The one-dimensional soft-Coulomb model of [He–H–H–H]⁺

Four electrons on a continuous line repel by w(r) = 1/√(r² + 1), in atomic units. Fixed nuclei of charges 2, 1, 1 and 1 at x = −3, −1, 1 and 3 attract each with v(x) = −2/√((x + 3)² + 1) − 1/√((x + 1)² + 1) − 1/√((x − 1)² + 1) − 1/√((x − 3)² + 1). E is the lowest triplet. Nuclear repulsion is not included.

Bounds, including those on v and orbital energies, are rounded outwards (lower ones down, upper ones up). Gaps come from the printed numbers.

Cutting the line at ±12 with Neumann conditions can only lower E, and v ≥ −0.455 outside. With one, two, three or four electrons out there, their repulsion dropped and the rest bounded as below, the energy is at least −5.843 − 0.455 = −6.298, −4.434 − 2 × 0.455 = −5.344, −2.510 − 3 × 0.455 = −3.875 or −4 × 0.455 = −1.820. So a lower bound for |x| < 12 holds on the whole line, up to −6.298.

At the nuclei, v(−3) = −2 − 1/√5 − 1/√17 − 1/√37 = −2.854, v(−1) = −2/√5 − 1 − 1/√5 − 1/√17 = −2.584, v(1) = −2/√17 − 1/√5 − 1 − 1/√5 = −2.379 and v(3) = −2/√37 − 1/√17 − 1/√5 − 1 = −2.019. Inside the cuts, orbitals 1 to 5 have energies of at least −2.510, −2.167, −1.839, −1.486, −1.161. Dropping w gives E ≥ −2 × 2.510 − 2.167 − 1.839 = −9.026.

A preliminary trial state gives E ≤ −6.6. Bazley's inequality w ≥ P[P(w + c)⁻¹P]⁻¹P − c holds for any projection P and shift c > 0. If P keeps the orbital products with energy under the cutoff −6.6 + 6c, all others stay at or above −6.6, and a finite matrix gives the bound. Projected singly, the pairs in the orbitals (1,1,2,3), even or odd under exchange, would trade means for harmonic means:
pair | number | ⟨w⟩ | 1/⟨1/(w + 0.02)⟩ − 0.02
(1,1) even | 1 | 0.678 | 0.586
(1,2) odd | 1.5 | 0.473 − 0.106 ≈ 0.367 | 0.320
(1,2) even | 0.5 | 0.473 + 0.106 ≈ 0.579 | 0.450
(1,3) odd | 1.5 | 0.429 − 0.064 ≈ 0.365 | 0.302
(1,3) even | 0.5 | 0.429 + 0.064 ≈ 0.493 | 0.332
(2,3) odd | 1 | 0.467 − 0.121 ≈ 0.346 | 0.275
First order is about −9.026 + 0.678 + 1.5 × 0.367 + 0.5 × 0.579 + 1.5 × 0.365 + 0.5 × 0.493 + 0.346 ≈ −6.368. The cutoff −6.48 keeps 142 triplets and gives −6.625. The best trial state's main configurations in the first eight orbitals have these uncertified weights.
orbitals | energy | in that matrix's lowest state | in the best trial state
(1,1,2,3) | −2 × 2.510 − 2.167 − 1.839 = −9.026 | 0.6433 | 0.6375
(1,1,2,4) | −2 × 2.510 − 2.167 − 1.486 = −8.673 | 0.1911 | 0.1909
(1,1,2,5) | −2 × 2.510 − 2.167 − 1.161 = −8.348 | 0.0739 | 0.0761
(1,2,3,4) | −2.510 − 2.167 − 1.839 − 1.486 = −8.002 | 0.0349 | 0.0362
(1,2,3,3) | −2.510 − 2.167 − 2 × 1.839 = −8.355 | 0.0093 | 0.0091
(1,1,3,5) | −2 × 2.510 − 1.839 − 1.161 = −8.020 | 0.0080 | 0.0085
(1,2,2,4) | −2.510 − 2 × 2.167 − 1.486 = −8.330 | 0.0089 | 0.0084
all others | – | 0.0306 | 0.0333

Rayleigh–Ritz with walls at ±12 gives upper bounds, and gaps are relative to w's effect, 2.42.
c | cutoff | Neumann states | lower | upper | gap | time
0.02 | −6.48 | 142 | −6.625 | −6.605 | 0.83% | 0.13 s
0.15 | −5.7 | 393 | −6.6152 | −6.6079 | 0.30% | 0.32 s
0.3 | −4.8 | 977 | −6.6119 | −6.6086 | 0.14% | 0.95 s
So −6.6119 ≤ E ≤ −6.6086. The trial state has ⟨Σw⟩ ≈ 2.20 and largest natural occupations 1.976, 1.001, 0.995, 0.021, with 1.5695, 0.9225, 0.6736 and 0.8344 electrons nearest to x = −3, −1, 1 and 3.

Moving the four nuclei gives:
spacings | nuclear repulsion | that plus E
1, 1, 1 | 4w(1) + 3w(2) + 2w(3) = 4.8025 | [−3.1465, −3.1415]
1.5, 1.5, 1.5 | 4w(1.5) + 3w(3) + 2w(4.5) = 3.6013 | [−3.5987, −3.5921]
2, 2, 2 | 4w(2) + 3w(4) + 2w(6) = 2.84526 | [−3.7667, −3.7633]
2.5, 2.5, 2.5 | 4w(2.5) + 3w(5) + 2w(7.5) = 2.3382 | [−3.8126, −3.8058]
3.5, 3.5, 3.5 | 4w(3.5) + 3w(7) + 2w(10.5) = 1.7128 | [−3.7647, −3.7550]
So along this path the total has a local minimum between (2, 2, 2) and (3.5, 3.5, 3.5).